Critical couplings of the Yukawa potential, from Birman–Schwinger traces

In the continuum in three dimensions, H = −∇² − g v(r) (ħ = 1, mass ½), with v(r) = e^(−r)/r. Bound states with ℓ = 3 appear at couplings g₁ < g₂ < …. Bound the first two from the sums Tₙ = Σⱼ gⱼ⁻ⁿ, then repeat for ℓ = 4 and for ℓ = 5.

Bounds are rounded outwards (lower ones down, upper ones up). Percentages come from the printed numbers.

At zero energy the radial function is r³f, with f″ + 8f′/r = −g v f and f(0) = 1. It decays when the Jost function D(g) = f(∞) vanishes. Expanding f = Σ(−g)ⁿfₙ gives f₀ = 1 and fₙ₊₁(r) = ∫₀^r s v(s) [1 − (s/r)⁷] fₙ(s) ds/7, and these nested integrals were enclosed with piecewise Taylor polynomials in 1 s. With D = Σ(−g)ⁿdₙ:

d₁ = ∫ r v dr/7 = 1/7 ≈ 0.1428571
d₂ ≈ 0.009482376, d₃ ≈ 0.0003913408, d₄ ≈ 0.00001133591, d₅ ≈ 2.466310×10⁻⁷, d₆ ≈ 4.210796×10⁻⁹

Decimals are shown rounded, and later steps use unrounded values. D is the determinant Π(1 − g/gⱼ) of a positive kernel, so T₁ = d₁, T₂ = d₁T₁ − 2d₂, and so on by Newton's identities:

T₂ ≈ 0.020408163 − 0.018964751 ≈ 0.001443412
T₃ ≈ 0.00020620173 − 0.00135462508 + 0.00117402243 ≈ 0.00002559908
T₄ ≈ 3.657011189×10⁻⁶ − 0.000013686975940 + 0.000055905829808 − 0.000045343638412 ≈ 5.322266×10⁻⁷
T₅ ≈ 1.189751×10⁻⁸, T₆ ≈ 2.766663×10⁻¹⁰

Positivity means Tₙ^(−1/n) < g₁ < Tₙ₋₁/Tₙ. By Bonferroni's inequalities, the first zero of D cut off at order n is a lower bound for odd n and an upper one for even n. A validated node count gives 40.135 < g₁ < 40.136, and brackets give each printed bound's relative error, from the middle of that interval.

n | Tₙ^(−1/n) | Tₙ₋₁/Tₙ | zero at order n
1 | 7.0 (83%) | none | 7.0 (83%)
2 | 26.3 (34%) | 99.0 (147%) | none
3 | 33.9 (16%) | 56.4 (41%) | 11.6 (71%)
4 | 37.0 (7.8%) | 48.1 (20%) | none
5 | 38.4 (4.3%) | 44.8 (12%) | 16.6 (59%)
6 | 39.17 (2.4%) | 43.1 (7.4%) | none

Four traces also define a 2×2 Ritz problem, (T₁ − gT₂)(T₃ − gT₄) = (T₂ − gT₃)², or g² − 346.1385g + 13936.57 = 0. Its roots G₁ ≈ 46.5134 and G₂ ≈ 299.63 give g₁ ≤ 46.6, 1.2 times closer than T₃/T₄, and g₂ ≤ 300. Taking G₂⁻⁴ ≈ 1.24×10⁻¹⁰ out of T₄ raises that trace's bound from 37.0233 to g₁ ≥ 37.0255, which removes 0.071% of its error. Taking G₁⁻⁴ ≈ 2.1364×10⁻⁷ out of T₄ gives g₂ ≥ 42.0, which is 26% below the node count's g₂ ≈ 56.514.

For ℓ = 4, the kernel is [1 − (s/r)⁹]/9:
d₁ = ∫ r v dr/9 = 1/9 ≈ 0.1111111
d₂ ≈ 0.005831971, d₃ ≈ 0.0001932087, d₄ ≈ 4.554373×10⁻⁶
T₂ ≈ 0.0123456790 − 0.0116639422 ≈ 0.0006817368
T₃ ≈ 0.000075748530 − 0.000647996791 + 0.000579625983 ≈ 7.377722×10⁻⁶
T₄ ≈ 8.1974690×10⁻⁷ − 3.97586917×10⁻⁶ + 0.00002146762899 − 0.00001821749322 ≈ 9.401350×10⁻⁸
Then g² − 560.5941g + 36741.22 = 0, so 57.1 ≤ g₁ ≤ 75.8 and, from T₄, 62.9 ≤ g₂ ≤ 485.

For ℓ = 5, the kernel is [1 − (s/r)¹¹]/11:
d₁ = ∫ r v dr/11 = 1/11 ≈ 0.09090909
d₂ ≈ 0.003945166, d₃ ≈ 0.0001091208, d₄ ≈ 2.167048×10⁻⁶
T₂ ≈ 0.0082644628 − 0.0078903329 ≈ 0.0003741299
T₃ ≈ 0.000034011809 − 0.000358651496 + 0.000327362311 ≈ 2.722624×10⁻⁶
T₄ ≈ 2.4751131×10⁻⁷ − 1.47600475×10⁻⁶ + 9.92007002×10⁻⁶ − 8.66819052×10⁻⁶ ≈ 2.338606×10⁻⁸
Then g² − 828.4253g + 80447.96 = 0, so 80.8 ≤ g₁ ≤ 112.4 and, from T₄, 87 ≤ g₂ ≤ 717.

In these two cases node counts give g₁ ≈ 63.809 and 92.917, and g₂ ≈ 84.037 and 116.99, so g₂/g₁ goes from 1.41 to 1.32 and 1.26. Bargmann's 1/T₁ now falls short of g₁ by 86% and 88%, and T₂^(−1/2) by 40% and 44%. These intervals don't order the second ℓ = 3 level and the first ℓ = 5 level, which the node count puts at g ≈ 56.514 and 92.917.